8 repelling beads joined by 9 springs into two beads bridged by strands of 1, 4 and 4 springs

Classical beads a to h move in a plane. Each of the springs ab, ae, bc, cd, ch, de, df, fg, gh has the energy r²/2, and each of the 28 pairs of beads adds 1/r, r being their distance. Springs can cross. Enclose the lowest energy E₀.

Bounds are rounded outwards (lower ones down, upper ones up), the best c down, and energies in other dimensions up. Gaps come from the printed bounds.

For any w > 0, 1/r ≥ m(w) − wr²/2 with m = (3/2)w^(1/3), and equality at w = 1/r³. Giving each pair a weight w leaves Σ m(w) plus a quadratic form in the positions, with the matrix Ω = L − L(w), where L is the springs' graph Laplacian and L(w) that of the weights. So Ω ⪰ 0 proves E₀ ≥ Σ m(w).

Equal weights. The degrees are 2, 2, 3, 3, 2, 2, 2, 2, and det(λ − L) = λ(λ − 2)²(λ − 4)(λ² − 4λ + 2)(λ² − 6λ + 6). Its lowest nonzero root, 0.5858, must cover the eigenvalue 8w of L(w), so w = 0.07322 (rounded down) and E₀ ≥ 17.57.

Paths. There are 9, 12, 6, 1 pairs at graph distances D = 1, 2, 3, 4. Try w = c/D³. By Cauchy–Schwarz a pair's r² is at most D times the sum of r² along a shortest path, so it loads each spring there by c/D², shared equally among such paths. The loads, divided by c, are
cd: 1 + 4/4 + 2/9 = 2.2222
bc ch de df: 1 + 3/4 + 3/9 + (1/2)/16 = 2.1146
ab ae fg gh: 1 + 2/4 + 1/9 + (1/2)/16 = 1.6424
Loads up to 1 keep Ω ⪰ 0, so c ≈ 0.4500. The unrounded c gives m ≈ 1.1495, 0.5747, 0.3832, 0.2874 and E₀ ≥ 19.82. Testing Ω directly allows c = 0.5522, for 21.22.

Free weights. E is convex in the Gram matrix of the beads, so its minimum in 7 dimensions is easy to find, and its unrounded distances give the best w, here rounded down.
pairs | D | r | w | m
ab ae fg gh | 1 | 1.197 | 0.582 | 1.25237
bc ch de df | 1 | 1.336 | 0.419 | 1.12244
cd | 1 | 1.348 | 0.408 | 1.11253
ac ad cg dg | 2 | 2.164 | 0.0986 | 0.69297
bd ce cf dh | 2 | 2.076 | 0.111 | 0.72088
be fh | 2 | 1.873 | 0.152 | 0.80052
bh ef | 2 | 2.620 | 0.0555 | 0.57217
af ah bg eg | 3 | 3.494 | 0.0234 | 0.42904
bf eh | 3 | 3.221 | 0.0299 | 0.46557
ag | 4 | 4.113 | 0.0143 | 0.36409
Ω has the diagonal 0.578, 0.627, 1.335, 1.335, 0.627, 0.627, 0.578, 0.627, and exact elimination finds only the positive pivots 0.578, 0.325, 0.518, 1.01, 0.04, 0.01, 0.009. So E₀ ≥ 22.023. Weights of 14 digits (<0.01 s) give 22.037960, and with the best of 150 descents in 2D,
22.037960 ≤ E₀ ≤ 22.037961.

Relative to the upper bound, the gap is 20% with equal weights, 10% with paths, 3.7% with the best c and under 0.0001% with free weights. The relaxed optimum spans 2 dimensions (numerically), with Σx² = 15.3, 4.42 along its principal axes. In 1D the best found is 25.785.